NH₃⁹⁺ as an irregular cluster: a lower bound from the local energy of a combination of Slater functions

An electron moves around these fixed nuclei, with positions (x, y, z) in bohr:
  1: charge 7 at (0, 0, 0)
  2: charge 1 at (0.34, −0.54, 0.02)
  3: charge 1 at (0.97, −0.3, −0.03)
  4: charge 1 at (−0.35, −0.47, −0.03)
E is the ground-state energy. In atomic units, without the constant repulsion between the nuclei, H = −∇²/2 + V, where V is the sum over the nuclei of −(charge)/(distance from the nucleus). Write Δ for ∇².
A variational calculation with many Gaussians gives E ≈ −28.774 (computed). The task is to prove a lower bound without a basis set.

Terms that are alike share a coefficient, and are written as sums:
  Σ is over all the nuclei
  Σ_A is over nucleus 1
  Σ_C is over nucleus 3
  Σ_D is over nucleus 4
  Σ_K is over the pair (1, 4), 0.59 apart
  Σ_L is over the pair (1, 2), 0.64 apart
  Σ_M is over the pair (2, 3), 0.68 apart
  Σ_N is over the pair (2, 4), 0.70 apart
  Σ_T is over the triple (1, 2, 4)
Inside a sum, a, b and d are the electron's distances from the first, second and third nucleus. So |∇a| = 1 and Δa = 2/a, and c = ∇a·∇b is the cosine of the angle between the directions to the two nuclei. Also r² = x² + y² + z².

For a positive function P, which may have cusps but no kink across a surface, the local energy of φ = P is
  W = Hφ/φ = V − ΔP/(2P).
For any state ψ, integration by parts gives ⟨ψ|H − W|ψ⟩ = ∫|∇ψ − ψ∇φ/φ|²/2 ≥ 0, so E ≥ inf W (Barta's inequality). If P is a linear combination of fixed functions, W ≥ a given bound is one linear constraint on the coefficients for each point, so the best bound comes from linear programs, and needs no integrals. Only a few constraints are active. Adding a multiple of f to P changes W at the rate ((V − W)f − Δf/2)/P. The sum of these rates, weighted by the active constraints' Lagrange multipliers, is the rate at which the best bound starts to change, so it gives the coefficient's sign. The exception is an f that outgrows P far away, as a negative coefficient would then make P negative. Limits are for ε → 0⁺. Where W diverges, the constraint is that its leading coefficient is not negative, and the rates are those of that coefficient. The rates use the printed coefficients. Multipliers and optimized values are only computed. The multipliers add up to 1, apart from those where W diverges, and negligible ones are left out. “Proved” means that P > 0 and W ≥ the bound were verified for all configurations by interval arithmetic on boxes, with 1/r as a coordinate far away, and with each pole bounded through its coefficient. Proved bounds are rounded down, and the gaps and their percentages come from the bounds and E as printed.

Far away, W tends to −k²/2 if P falls off as exp(−kr), so the bound can only approach E if k ≤ √(−2E) ≈ 7.59. Start with equal orbitals on all the nuclei, P = Σ(exp(−6.5a)). At a nucleus, W has a pole with coefficient 6.5/P minus the charge. For one nucleus of each kind:
  nucleus 1: P ≈ 1.039, coefficient −0.744
  nucleus 2: P ≈ 1.039, coefficient 5.256
  nucleus 3: P ≈ 1.014, coefficient 5.410
  nucleus 4: P ≈ 1.033, coefficient 5.292
A negative pole leaves W unbounded below, so this gives no bound.

Each new term comes from a scan of simple ones, with exponents and constants sized from the variational calculation. Every candidate in turn is added, with all the coefficients roughly optimized, and is set aside if that fails or makes them very large. One of the rest is picked by how close its bound comes to the computed E, with a penalty for a long formula. The other candidates shown are sampled afterwards, favouring those that gain, but leaving out any that beat it or nearly tie. Pairs of the candidates shown are tried too, though some may be skipped. A pair is kept only if it looks clearly better than those tried that include the term picked and have no tiny coefficient. The search also tries dropping a term that it added earlier. These tries are reported only when they are adopted.

Round 1. About 160 candidates are tried for a term βf, including these:
  f = Σ_M((b² − a²) exp(−10b)), Δf = Σ_M((20a²/b − 60b − 100a² + 40ac + 100b²) exp(−10b)).
  f = Σ_L(exp(−1.3a − 5.2b)), Δf = Σ_L((−2.6/a − 10.4/b + 1.69(17 + 8c)) exp(−1.3a − 5.2b)).
  f = Σ_L(exp(−6.5a)/(0.2 + b)), Δf = Σ_L((−13/(a(0.2 + b)) + 42.25/(0.2 + b) − 2/(b(0.2 + b)²) + 13c/(0.2 + b)² + 2/(0.2 + b)³) exp(−6.5a)).
  f = Σ_K(exp(−10a − 10b)), Δf = Σ_K((−20/a − 20/b + 200 + 200c) exp(−10a − 10b)).
  f = Σ_L((a − b) exp(−6.5a)), Δf = Σ_L((2/a − 2/b − 26 + 13b/a + 42.25a − 42.25b + 13c) exp(−6.5a)).
  f = Σ_A(exp(−6.5a)/(0.5 + a)), Δf = Σ_A((−13/(a(0.5 + a)) + 42.25/(0.5 + a) − 2/(a(0.5 + a)²) + 13/(0.5 + a)² + 2/(0.5 + a)³) exp(−6.5a)).
With all the coefficients optimized again:
  f | best β | bound
  Σ_M((b² − a²) exp(−10b)) | no bound
  Σ_L(exp(−1.3a − 5.2b)) | no bound
  Σ_L(exp(−6.5a)/(0.2 + b)) | no bound
  Σ_K(exp(−10a − 10b)) | 120 | −58
  Σ_L((a − b) exp(−6.5a)) | −1.1 | −40
  Σ_A(exp(−6.5a)/(0.5 + a)) | 1.3 | −34
Keep Σ_A(exp(−6.5a)/(0.5 + a)), so that P = Σ(exp(−6.5a)) + β Σ_A(exp(−6.5a)/(0.5 + a)).
With β = 1, E ≥ −33.6 is proved, which leaves a gap of 4.8 to the computed E.
At the optimum, the active constraint is:
  (1) (0.01, −0.22, 0), 0.22 from nucleus 1: multiplier 1

Round 2. About 160 candidates are tried for a term γf, including these:
  f = Σ_L((b² − a²) exp(−20b)), Δf = Σ_L((40a²/b − 120b − 400a² + 80ac + 400b²) exp(−20b)).
  f = Σ_M(exp(−6.5a)/(0.5 + b)), Δf = Σ_M((−13/(a(0.5 + b)) + 42.25/(0.5 + b) − 2/(b(0.5 + b)²) + 13c/(0.5 + b)² + 2/(0.5 + b)³) exp(−6.5a)).
  f = Σ_N((a − b)² exp(−3.25a − 3.25b)), Δf = Σ_N((4(a − b)/a − 6.5(a − b)²/a − 4(a − b)/b − 6.5(a − b)²/b + 4(1 − c) + 21.125(1 + c)(a − b)²) exp(−3.25a − 3.25b)).
  f = Σ_L((b² − a²) exp(−10b)), Δf = Σ_L((20a²/b − 60b − 100a² + 40ac + 100b²) exp(−10b)).
  f = Σ_L(exp(−6.5a − 3.25b)), Δf = Σ_L((−13/a − 6.5/b + 10.5625(5 + 4c)) exp(−6.5a − 3.25b)).
With all the coefficients optimized again:
  f | rate at (1) | best γ | bound
  Σ_L((b² − a²) exp(−20b)) | −0.00020 | no gain (meaning under about 1% of what is left to gain)
  Σ_M(exp(−6.5a)/(0.5 + b)) | −0.70 | −0.77 | −33.1
  Σ_N((a − b)² exp(−3.25a − 3.25b)) | −0.19 | −16 | −31.9
  Σ_L((b² − a²) exp(−10b)) | 0.11 | 1.5 | −33.5
  Σ_L(exp(−6.5a − 3.25b)) | 1.7 | 1.9 | −32.8
Keep Σ_N((a − b)² exp(−3.25a − 3.25b)), so that P = Σ(exp(−6.5a)) + β Σ_A(exp(−6.5a)/(0.5 + a)) + γ Σ_N((a − b)² exp(−3.25a − 3.25b)).
With γ = −15.8 and β = 0.9, E ≥ −32 is proved, which leaves a gap of 3.2.
At the optimum, the active constraints are:
  (1) (0.03, −0.15, 0), 0.15 from nucleus 1: multiplier 0.94
  (2) (−0.29, −0.27, −0.02), 0.21 from nucleus 4: multiplier 0.06

Round 3. So far k = 6.5. Try other values in P = Σ(exp(−ka)) + β Σ_A(exp(−ka)/(0.5 + a)) + γ Σ_N((a − b)² exp(−0.5ka − 0.5kb)), optimizing the coefficients for each:
  k = 5.4: set aside (meaning that the optimization failed, or made a coefficient far larger)
  k = 6: −31.4
  k = 6.5: −31.9
  k = 7.1: −32.4
  k = 7.5: −33.6
Keep k = 6, so that P = Σ(exp(−6a)) + β Σ_A(exp(−6a)/(0.5 + a)) + γ Σ_N((a − b)² exp(−3a − 3b)).
With γ = −13 and β = 4, E ≥ −31.5 is proved, which leaves a gap of 2.7.

Round 4. About 160 candidates are tried for a term δf, including these:
  f = Σ_L(exp(−6a)/(0.5 + b)), Δf = Σ_L((−12/(a(0.5 + b)) + 36/(0.5 + b) − 2/(b(0.5 + b)²) + 12c/(0.5 + b)² + 2/(0.5 + b)³) exp(−6a)).
  f = Σ_M(exp(−5a − 5b)), Δf = Σ_M((−10/a − 10/b + 50 + 50c) exp(−5a − 5b)).
  f = Σ_N(exp(−3a − 3b)/(a + b)), Δf = Σ_N((−6/(a(a + b)) − 6/(b(a + b)) + 18(1 + c)/(a + b) − 2/(a(a + b)²) − 2/(b(a + b)²) + 12(1 + c)/(a + b)² + 4(1 + c)/(a + b)³) exp(−3a − 3b)).
  f = Σ_N(exp(−3a − 3b)), Δf = Σ_N((−6/a − 6/b + 18 + 18c) exp(−3a − 3b)).
  f = Σ_D(exp(−6a)/(0.2 + a)), Δf = Σ_D((−12/(a(0.2 + a)) + 36/(0.2 + a) − 2/(a(0.2 + a)²) + 12/(0.2 + a)² + 2/(0.2 + a)³) exp(−6a)).
  f = Σ_M((a + b)² exp(−3a − 3b)), Δf = Σ_M((4(a + b)/a − 6(a + b)²/a + 4(a + b)/b − 6(a + b)²/b + 4(1 + c) − 24(1 + c)(a + b) + 18(1 + c)(a + b)²) exp(−3a − 3b)). It outgrows P far away, so δ ≥ 0.
  f = Σ_A(a exp(−10a)), Δf = Σ_A((2/a − 40 + 100a) exp(−10a)).
With all the coefficients optimized again:
  f | best δ | bound
  Σ_L(exp(−6a)/(0.5 + b)) | 12 | −30.64
  Σ_M(exp(−5a − 5b)) | no gain
  Σ_N(exp(−3a − 3b)/(a + b)) | −0.69 | −31.32
  Σ_N(exp(−3a − 3b)) | −1.5 | −31.08
  Σ_D(exp(−6a)/(0.2 + a)) | no gain
  Σ_M((a + b)² exp(−3a − 3b)) | no gain
  Σ_A(a exp(−10a)) | 6.2 | −30.23
Keep Σ_A(a exp(−10a)), so that P = Σ(exp(−6a)) + β Σ_A(exp(−6a)/(0.5 + a)) + γ Σ_N((a − b)² exp(−3a − 3b)) + δ Σ_A(a exp(−10a)).
With δ = 6, γ = −12 and β = 3.7, E ≥ −30.26 is proved, which leaves a gap of 1.5.
At the optimum, the active constraints are:
  (1) (0.02, −0.17, 0), 0.17 from nucleus 1: multiplier 0.62
  (2) (−0.24, −0.22, −0.02), 0.27 from nucleus 4: multiplier 0.38
  (3) (ε, 0, 0), on nucleus 1: the coefficient of 1/ε in W, multiplier 1.2

Round 5. About 160 candidates are tried for a term ηf, including these:
  f = Σ_L(exp(−1.2a − 4.8b)), Δf = Σ_L((−2.4/a − 9.6/b + 1.44(17 + 8c)) exp(−1.2a − 4.8b)).
  f = Σ_M(exp(−6b)/(0.5 + a)), Δf = Σ_M((−12/(b(0.5 + a)) + 36/(0.5 + a) − 2/(a(0.5 + a)²) + 12c/(0.5 + a)² + 2/(0.5 + a)³) exp(−6b)).
  f = y exp(−10√(0.1 + r²)), Δf = (100r²y/(0.1 + r²) + 10r²y/((0.1 + r²)√(0.1 + r²)) − 50y/√(0.1 + r²)) exp(−10√(0.1 + r²)).
  f = Σ_C(a exp(−10a)), Δf = Σ_C((2/a − 40 + 100a) exp(−10a)).
With all the coefficients optimized again:
  f | rates at (1), (2), (3) | weighted sum | best η | bound
  Σ_L(exp(−1.2a − 4.8b)) | −0.19, −0.011, −0.032 | −0.16 | no gain
  Σ_M(exp(−6b)/(0.5 + a)) | −0.038, −0.0090, −0.0016 | −0.029 | −0.65 | −30.21
  y exp(−10√(0.1 + r²)) | −0.069, −0.065, 0 | −0.067 | −15 | −29.61
  Σ_C(a exp(−10a)) | −0.0011, −0.00022, −0.000033 | −0.00081 | no gain
Keep y exp(−10√(0.1 + r²)), so that P = Σ(exp(−6a)) + β Σ_A(exp(−6a)/(0.5 + a)) + γ Σ_N((a − b)² exp(−3a − 3b)) + δ Σ_A(a exp(−10a)) + ηy exp(−10√(0.1 + r²)).
With η = −15, δ = 7.2, γ = −10 and β = 4.4, E ≥ −29.62 is proved, which leaves a gap of 0.85.
At the optimum, the active constraints are:
  (1) (0.3, −0.18, 0.01), 0.35 from nucleus 1: multiplier 0.54
  (2) (0, −0.07, 0), 0.070 from nucleus 1: multiplier 0.23
  (3) (0.06, 0.25, 0), 0.26 from nucleus 1: multiplier 0.23

Round 6. About 150 candidates are tried for a term ζf, including these:
  f = Σ_L(a exp(−6b)), Δf = Σ_L((2/a − 12a/b + 36a − 12c) exp(−6b)). It outgrows P far away, so ζ ≥ 0.
  f = Σ_T((a + b + d) exp(−2a − 2b − 2d)). It outgrows P far away, so ζ ≥ 0.
  f = Σ_D(exp(−10a)), Δf = Σ_D((100 − 20/a) exp(−10a)).
  f = Σ_L(exp(−6a)/(0.5 + b)).
With all the coefficients optimized again:
  f | rates at (1), (2), (3) | weighted sum | best ζ | bound
  Σ_L(a exp(−6b)) | −0.67, −0.13, −0.0080 | −0.39 | no gain
  Σ_T((a + b + d) exp(−2a − 2b − 2d)) | 0.95, −0.99, 0.020 | 0.29 | 5.3 | −29.39
  Σ_D(exp(−10a)) | −0.027, −0.085, −0.0063 | −0.036 | −0.25 | −29.60
  Σ_L(exp(−6a)/(0.5 + b)) | 1.4, −0.20, 0.098 | 0.73 | 0.50 | −29.50
Keep Σ_T((a + b + d) exp(−2a − 2b − 2d)), so that P = Σ(exp(−6a)) + β Σ_A(exp(−6a)/(0.5 + a)) + γ Σ_N((a − b)² exp(−3a − 3b)) + δ Σ_A(a exp(−10a)) + ηy exp(−10√(0.1 + r²)) + ζ Σ_T((a + b + d) exp(−2a − 2b − 2d)).
With ζ = 5, η = −53, δ = 43, γ = −12 and β = 23.8, E ≥ −29.41 is proved, which leaves a gap of 0.64.
The search went further, but those steps are left out, as each gained little or was not proved.

In all, P = Σ(exp(−6a)) + 23.8 Σ_A(exp(−6a)/(0.5 + a)) − 12 Σ_N((a − b)² exp(−3a − 3b)) + 43 Σ_A(a exp(−10a)) − 53y exp(−10√(0.1 + r²)) + 5 Σ_T((a + b + d) exp(−2a − 2b − 2d))
gives E ≥ −29.41. The gap is 2.2% of the binding energy, −E.